Three strictly correlated electrons in a nanocrystal of 10 cubes

In continuous space, the density ρ is constant on unit cubes, listed with their lowest corners: A (1,0,0) 0.3, B (1,1,0) 0.15, C (2,1,0) 0.4, D (1,2,0) 0.35, E (1,0,1) 0.35, F (2,0,1) 0.1, G (0,1,1) 0.35, H (1,1,1) 0.4, J (2,1,1) 0.2, K (1,1,2) 0.4. Pairs at distance d repel with w = 1/√(d² + 1). V is the least mean repulsion of any plan, a joint distribution of the 3 positions with density ρ.

Bounds on V are rounded outwards (lower ones down, upper ones up), and the constant κ is rounded up. Gaps come from the printed numbers.

With ∫rρ = (4.85, 4.1, 3.7) and ∫r²ρ = 22.20, the mean d² of a pair is at most (22.20 − 54.02/3) ≈ 4.19, which would need a fixed centre of mass. As w is falling and convex in d², V ≥ 1.316.

A plan on cell centres becomes a continuous one, with the same distances, when all particles slide together across their cells. This one gives V ≤ 1.531:
probability | cells | d² | repulsion, rounded
0.2 | ADK | 4, 5, 5 | 0.447 + 0.408 + 0.408 = 1.263
0.1 | AGJ | 3, 3, 4 | 0.500 + 0.500 + 0.447 = 1.447
0.05 | BEK | 2, 4, 2 | 0.577 + 0.447 + 0.577 = 1.601
0.1 | BGJ | 2, 2, 4 | 0.577 + 0.577 + 0.447 = 1.601
0.25 | CEH | 3, 2, 1 | 0.500 + 0.577 + 0.707 = 1.784
0.15 | CGK | 5, 5, 2 | 0.408 + 0.408 + 0.577 = 1.393
0.05 | DEH | 5, 2, 1 | 0.408 + 0.577 + 0.707 = 1.692
0.1 | DFH | 6, 2, 2 | 0.378 + 0.577 + 0.577 = 1.532

For a lower bound, take any plan and round each coordinate up or down at random, independently and without bias, to a mesh of spacing h. That adds a variance of h²/6 on average, so if w″ ≤ κ the repulsion rises by at most κh²/6 for each pair and axis, or 3κh²/2 in all. Here w″ peaks at d² = 1.5, and κ = 0.203 suffices. Whatever the plan, each cell's weight goes equally to its corners, giving node occupations m. So for any potential u on the nodes, the rounded plan costs at least the mesh bound, Σmu + min(repulsion − Σu), minimized over all their configurations. For h = 1, with an optimal u rounded:
y = 0, z = 0, x = 1, 2: m = 0.0375, 0.0375; u = 0.057, 0.057
y = 1, z = 0, x = 1, 2, 3: m = 0.05625, 0.10625, 0.05; u = 0.188, 0.223, 0.058
y = 2, z = 0, x = 1, 2, 3: m = 0.0625, 0.1125, 0.05; u = 0.156, 0.192, 0.058
y = 3, z = 0, x = 1, 2: m = 0.04375, 0.04375; u = 0, 0.013
y = 0, z = 1, x = 1, 2, 3: m = 0.08125, 0.09375, 0.0125; u = 0.174, 0.2, 0.057
y = 1, z = 1, x = 0, 1, 2, 3: m = 0.04375, 0.19375, 0.2375, 0.0875; u = 0.118, 0.391, 0.447, 0.197
y = 2, z = 1, x = 0, 1, 2, 3: m = 0.04375, 0.15625, 0.1875, 0.075; u = 0.096, 0.34, 0.388, 0.174
y = 3, z = 1, x = 1, 2: m = 0.04375, 0.04375; u = 0.096, 0.111
y = 0, z = 2, x = 1, 2, 3: m = 0.04375, 0.05625, 0.0125; u = 0.134, 0.156, 0.031
y = 1, z = 2, x = 0, 1, 2, 3: m = 0.04375, 0.1875, 0.18125, 0.0375; u = 0.09, 0.318, 0.361, 0.16
y = 2, z = 2, x = 0, 1, 2, 3: m = 0.04375, 0.14375, 0.125, 0.025; u = 0.06, 0.279, 0.314, 0.13
y = 1, z = 3, x = 1, 2: m = 0.05, 0.05; u = 0.083, 0.092
y = 2, z = 3, x = 1, 2: m = 0.05, 0.05; u = 0.06, 0.083
Rounded down, Σmu is 0.7175 and the minimum is 0.5228, with particles at (1, 1, 0), (3, 1, 2) and (1, 2, 2).

Finer meshes, with upper bounds from sliding plans across cells of side h (the best of which stands for V in gap/V), give
h | nodes | mesh bound | 3κh²/2, rounded up | V ≥ | V ≤ | gap/V | time
1 | 38 | 1.240 | 0.305 | 0.935 | 1.531 | 43% | 0.02 s
1/2 | 171 | 1.339 | 0.077 | 1.262 | 1.405 | 10% | 0.4 s
1/3 | 460 | 1.359 | 0.034 | 1.325 | 1.389 | 4.6% | 7 s

Averages over the finest plan (uncertified):
one electron in | the others' centre | nearest neighbour
A, around (1.5, 0.5, 0.5) | (1.6, 1.7, 1.6) | 1.7
B, around (1.5, 1.5, 0.5) | (1.6, 1.2, 1.7) | 1.7
C, around (2.5, 1.5, 0.5) | (1.2, 1.3, 1.6) | 1.8
D, around (1.5, 2.5, 0.5) | (1.7, 1.0, 1.5) | 1.9
E, around (1.5, 0.5, 1.5) | (1.7, 1.8, 1.0) | 1.6
F, around (2.5, 0.5, 1.5) | (1.3, 1.7, 1.1) | 1.7
G, around (0.5, 1.5, 1.5) | (2.1, 1.3, 1.1) | 1.8
H, around (1.5, 1.5, 1.5) | (1.7, 1.3, 1.0) | 1.6
J, around (2.5, 1.5, 1.5) | (1.1, 1.3, 1.1) | 1.7
K, around (1.5, 1.5, 2.5) | (1.7, 1.3, 0.8) | 1.8